Gap of a frustration-free condensate with 3 modes

N bosons with annihilators a, b, c have the Hamiltonian H/N, where H = B₁†B₁ + B₂†B₂ + B₃†B₃ and
B₁ = 2a² − bc
B₂ = a² − c²
B₃ = ab − bc
Bound the least nonzero level Δ as N → ∞.

All bounds are rounded outwards (lower ones down, upper ones up). The percentage width comes from the printed bounds.

H is a sum of positive terms hᵢⱼ, one for each pair of particles. On monomials in the creation operators it acts by differentiation, and is an integer matrix. Two particles: H = [[10,0,−2,−2], [0,1,−1,0], [−4,−1,2,0], [−2,0,0,2]] on a²,ab,bc,c²; and H = 0 on any other pair. So a pair term has norm at most 11.3.

Upper bounds. A condensate φ on which every B vanishes has zero energy. Move one boson to an eigenvector of the weighted sum of ∇B∇Bᵀ/|φ|². That state is an eigenstate of H/N up to an error of order 1/√N, so each nonzero eigenvalue x is at least Δ. For example, by amplitudes a:b:c,
0:1:0 has [[1,0,−1], [0,0,0], [−1,0,2]], x(x² − 3x + 1) = 0, so Δ ≤ (3 − √5)/2 ≤ 0.3820.
1:2:1 has [[24,−4,−16], [−4,1,2], [−16,2,12]]/6, x(6x² − 37x + 8) = 0, so Δ ≤ (37 − √1177)/12 ≤ 0.2244.

Lower bounds. H² sums products of pair terms that coincide (≥ 0), share one particle (T) or are disjoint (R ≥ 0). If T + tR ≥ κH for n particles and some fixed t, averaging over the n-subsets of N particles gives T + tR(n − 3)/(N − 3) ≥ κH(N − 2)/(n − 2). For large N the left side is at most H², so Δ ≥ κ/(n − 2). For n = 3, κ is the least generalized eigenvalue away from the zero mode. On the class of connected states on which H acts:
a³,a²b,a²c,ab²,abc,ac²,b²c,bc²,c³: H = [[30,0,0,0,−2,−2,0,0,0], [0,12,0,0,−1,0,−4,−2,0], [0,0,10,0,0,0,0,−4,−6], [0,0,0,2,0,0,−2,0,0], [−12,−2,0,0,3,0,0,−2,0], [−6,0,0,0,0,2,0,0,0], [0,−4,0,−2,0,0,4,0,0], [0,−2,−4,0,−1,0,0,6,0], [0,0,−2,0,0,0,0,0,6]], T = [[600,0,0,0,−42,−40,0,4,0], [0,50,8,4,−10,0,−16,−10,0], [0,8,16,0,2,0,0,−16,−24], [0,4,0,4,0,0,−6,0,0], [−252,−20,4,0,22,16,8,−8,0], [−120,0,0,0,8,8,0,0,0], [0,−16,0,−6,4,0,10,0,0], [12,−10,−16,0,−4,0,0,24,0], [0,0,−8,0,0,0,0,0,24]], (κ − 4)(3κ⁷ − 86κ⁶ + 556κ⁵ − 615κ⁴ − 2723κ³ + 3539κ² + 2483κ − 124) = 0, κ = −1.919
That proves nothing.

Lower bounds on Δ as n grows. Knabe's version uses only the n-particle gap ε and the pair term's norm, and the other columns are κ/(n − 2):
n | largest matrix | gap ε of H ≥ | Knabe (ε − 11.3)/(n − 2) | t = 0 | t = 1 | t = 100 | seconds
3 | 9 | 0.8671 | none | fails (≈ −1.9) | fails (≈ −1.9) | fails (≈ −1.9) | 0.01
4 | 14 | 1.091 | none | fails (≈ −1.2) | fails (≈ −0.99) | fails (≈ −0.29) | 0.01
5 | 20 | 1.215 | none | fails (≈ −0.86) | fails (≈ −0.67) | fails (≈ −0.12) | 0.01
7 | 35 | 1.418 | none | fails (≈ −0.55) | fails (≈ −0.39) | 0.0100 | 0.02
10 | 65 | 1.739 | none | fails (≈ −0.35) | fails (≈ −0.21) | 0.121 | 0.02
15 | 135 | 2.429 | none | fails (≈ −0.21) | fails (≈ −0.079) | 0.199 | 0.06
25 | 350 | 4.397 | none | fails (≈ −0.11) | 0.0487 | 0.2215 | 0.8

So 0.2215 ≤ Δ ≤ 0.2244, a width of 1.3% of the upper bound. A worst state (uncertified) at n = 25, t = 100 has mean composition 16:66:18%, against 17:67:17% (100% in all before rounding) for the best condensate above.